Free energy of the spin-½ anisotropic XY ferromagnet in a field on the edge-decorated cubic lattice at T = 6

The infinite edge-decorated cubic lattice has sites A, B, C and D in each cell (x,y,z). The bonds are A–C, A–C(0,0,−1), B–C, B–C(−1,0,0), C–D, C–D(0,−1,0) and their translates, where a bare letter means cell 0. Each site has Pauli matrices X, Y, Z, and H is the sum of −2 XᵢXⱼ − YᵢYⱼ over bonds and −3 Zᵢ over sites. Bound f = −T ln tr e^(−H/T) per site.

Bounds are rounded outwards (lower ones down, upper ones up). Gaps and their scale Δ come from the printed numbers, and Δ is rounded up.

Cover the lattice with copies of a tile of N sites. The product of their Gibbs states gives Nf ≤ −T ln tr e^(−H_tile/T) + ⟨cut bonds⟩ (Gibbs–Bogoliubov). For a lower bound, put bonds related by H's symmetries in one class, and divide each coupling in the tile by the share of its class that the tiles keep. H is then the mean of that tiling's symmetric images, and as f is concave in H, Nf is at least the scaled tile's free energy.

The tile 1 = A, 2 = B, 3 = C, 4 = D has these levels.
even number of ↓: the characteristic polynomial has the factor E⁴ − 186E² + 5193, and the levels are −12.320, −5.849, −3 (×2), 3 (×2), 5.849, 12.320
odd number of ↓: −5 − 2√10, −√37 (×2), 5 − 2√10, −5 + 2√10, √37 (×2), 5 + 2√10
With them unrounded, the trace is e^(2.05) + e^(1.89) + 2e^(1.01) + e^(0.97) + 2e^(1/2) + … ≈ 30.501, and the cut bonds average zero, so f ≤ −5.1266. Scaling 1–3, 2–3, 3–4 by 2 makes the trace e^(2.81) + e^(2.44) + e^(1.64) + 2e^(1.05) + 2e^(1) + … ≈ 48.78, so f ≥ −5.8310.

These are the bounds from the most compact tiles found, with times that leave out that search.
N | bonds kept | f ≥ | f ≤ | time
4 | 3 of 6 | −5.8310 | −5.1266 | 0.01 s
8 | 7 of 12 | −5.7027 | −5.1674 | 0.03 s

Now order the sites by z, then y, then x, then letter. Give each a shield, a few earlier sites, and let h be its bonds to earlier sites plus its field. By strong subadditivity, f is at least the mean over sites of ⟨h⟩ − T[S(site and shield) − S(shield)]. Each term alone is at least −T ln λmax(R), where R is e^(−h/T) traced over the site.
A has the earlier neighbour C(0,0,−1), and R has eigenvalues 2.383, 2.422. Its shield then grows by D(0,−1,0), C(−1,0,0), D(1,−1,0).
B has the earlier neighbour C(−1,0,0), and R has eigenvalues 2.383, 2.422. Its shield then grows by A, D(0,−1,0), D(1,−1,0).
C has the earlier neighbours B, A, D(0,−1,0), and R has eigenvalues 2.383 (×2), 2.422 (×2), 2.530, 2.623, 3.498, 3.514. Its shield then grows by D(1,−1,0).
D has the earlier neighbour C, and R has eigenvalues 2.383, 2.422. Its shield then grows by C(0,1,−1), D(−1,0,0), C(0,2,−1).
So −(3/2) ln(2.422 × 2.422 × 3.514 × 2.422) gives f ≥ −5.87. The Markov entropy decomposition instead minimizes that mean over density matrices that agree wherever their images under H's symmetries overlap, with shields grown to k sites. Its gap to the best tiling's f ≤ −5.1674 is given relative to Δ = 1.24, the most that the best lower bound lets f lie below −T ln 2.
k | unknown averages | f ≥ | gap/Δ | time
1 | 25 | −5.5653 | 32% | 0.1 s
2 | 45 | −5.4150 | 20% | 0.1 s
3 | 139 | −5.4034 | 19% | 0.4 s
4 | 810 | −5.3938 | 18% | 4 s

These are some uncertified averages in the density matrices that attain those bounds, with a dash where none of them holds the sites.
average | k = 1 | k = 2 | k = 4
⟨XX⟩ on A, C | 0.389 | 0.319 | 0.294
⟨YY⟩ on A, C | 0.133 | 0.119 | 0.121
⟨Z⟩ on A | 0.400 | 0.417 | 0.419
⟨Z⟩ on C | 0.325 | 0.333 | 0.340
⟨XX⟩ on A, D(0,−1,0) | 0.714 | 0.184 | 0.117
⟨XX⟩ on C(0,0,−1), D(0,−1,0) | – | 0.280 | 0.133
⟨XX⟩ on C, C(0,1,−1) | – | 0.744 | 0.368

With translations as the only lattice symmetry, k = 3 gives −5.4201. For comparison, the high-temperature series −T ln 2 − (33/4)T⁻¹ + (371/8)T⁻³ is no bound. It is set beside the bounds on f here.
T | k = 3 ≥ | tiles ≤ | series
24 | −16.977 | −16.912 | −16.976
12 | −8.985 | −8.859 | −8.978
6 | −5.404 | −5.167 | −5.319
3 | −4.172 | −3.737 | −3.112
3/2 | −3.967 | −3.315 | 7.201